A waveguide of width 4 with two bulges

x | 0 | 3 | 5 | 9 | 12 | 14 | 20
ceiling | 4 | 7 | 6 | 3 | 6 | 5 | 2
floor | 0 | 0 | −2 | −3 | −2 | −1 | −2

Two hard walls run straight between these heights, and level beyond them. Bound the eigenvalues λₙ of −∇² below the continuum.

Bounds are rounded outwards (lower ones down, upper ones up), and all levels with the potential V are rounded down. Gaps and percentages come from the printed numbers.

The continuum's edge is π²/16 = 0.6168503. A cross-section of width w costs at least V = π²/w², so the lowest level of −f″ + Vf is a lower bound. Trial states f(x) times the local transverse ground state instead see W = V + (π²(a² + ab + b²)/3 + (a − b)²/4)/w², where a and b are the floor's and ceiling's slopes. So every level of −f″ + Wf is an upper bound (Born–Huang).

x | w | a, b | Ww²
0 to 3 | 4 to 7 | 0, 1 | 4π²/3 + 1/4 = 13.41
3 to 5 | 7 to 8 | −1, −1/2 | 19π²/12 + 1/16 = 15.69
5 to 9 | 8 to 6 | −1/4, −3/4 | 61π²/48 + 1/16 = 12.61
9 to 12 | 6 to 8 | 1/3, 1 | 40π²/27 + 1/9 = 14.73
12 to 14 | 8 to 6 | 1/2, −1/2 | 13π²/12 + 1/4 = 10.94
14 to 20 | 6 to 4 | −1/6, −1/2 | 121π²/108 + 1/36 = 11.09

At the energy edge − κ², the solution that decays on the left starts with f′/f = κ. By Sturm, a level lies lower exactly if f has a node or ends with f′/f < −κ. In unit steps, integrate with each step's least V at κ = 0.64, and with its largest W at κ = 0.53. The integration carries unrounded values.

to x | w there | least V | f′/f | largest W | f′/f
1 | 5 | 0.395 | 0.510 | 0.838 | 0.661
2 | 6 | 0.274 | 0.384 | 0.536 | 0.524
3 | 7 | 0.201 | 0.273 | 0.372 | 0.369
4 | 15/2 | 0.175 | 0.189 | 0.320 | 0.258
5 | 8 | 0.154 | 0.113 | 0.279 | 0.158
6 | 15/2 | 0.154 | 0.053 | 0.224 | 0.036
7 | 7 | 0.175 | 0.020 | 0.257 | −0.043
8 | 13/2 | 0.201 | 0.014 | 0.298 | −0.085
9 | 6 | 0.234 | 0.039 | 0.350 | −0.078
10 | 20/3 | 0.222 | 0.052 | 0.409 | −0.007
11 | 22/3 | 0.184 | 0.027 | 0.331 | −0.011
12 | 8 | 0.154 | −0.027 | 0.274 | −0.075
13 | 7 | 0.154 | −0.083 | 0.223 | −0.209
14 | 6 | 0.201 | −0.097 | 0.304 | −0.306
15 | 17/3 | 0.274 | −0.035 | 0.345 | −0.426
16 | 16/3 | 0.307 | 0.064 | 0.390 | −0.642
17 | 5 | 0.347 | 0.187 | 0.443 | −1.415
18 | 14/3 | 0.395 | 0.309 | 0.509 | node
19 | 13/3 | 0.453 | 0.417 | 0.590 | –
20 | 4 | 0.526 | 0.512 | 0.693 | –

The first ends above −0.64 with no node, so no level is below 0.2072. The second has a node, so λ₁ ≤ 0.3360. These and finer steps give these levels, where with V only the first is a bound:

step | levels with V | with W
1 | 0.2179, 0.2995, 0.4429, 0.5559 | 0.3339, 0.4124, 0.5757
1/4 | 0.2308, 0.3140, 0.4625, 0.5742 | 0.3130, 0.3890, 0.5493
1/32 | 0.2348, 0.3188, 0.4685, 0.5798 | 0.3074, 0.3829, 0.5417

Cutting off a lead 1.5 widths down with a Robin wall of coefficient κ leaves a tail that costs at least its threshold minus κ². So λₙ is at least the smaller of that and the cut region's n-th level, which finite elements bound by Lehmann–Goerisch. The same functions, with tails that decay at the rate κ, give upper bounds. Binding is the edge minus the upper bound.

n | κ | lower | upper | binding/edge | gap/binding
1 | 0.5784 | 0.282198 | 0.282201 | 54.3% | 0.00090%
2 | 0.5079 | 0.358785 | 0.358787 | 41.8% | 0.00078%
3 | 0.3595 | 0.487522 | 0.487525 | 21.0% | 0.0023%
4 | 0.1127 | 0.604120 | 0.604126 | 2.06% | 0.047%

Neumann cuts at x = 0 and 20 leave level 5 at or above 0.7175, so exactly four levels lie below the edge. Of the binding energies of the first four, in steps of 1/32, V gives 114%, 115%, 115% and 291%, and W gives 92%, 91%, 58% and nothing.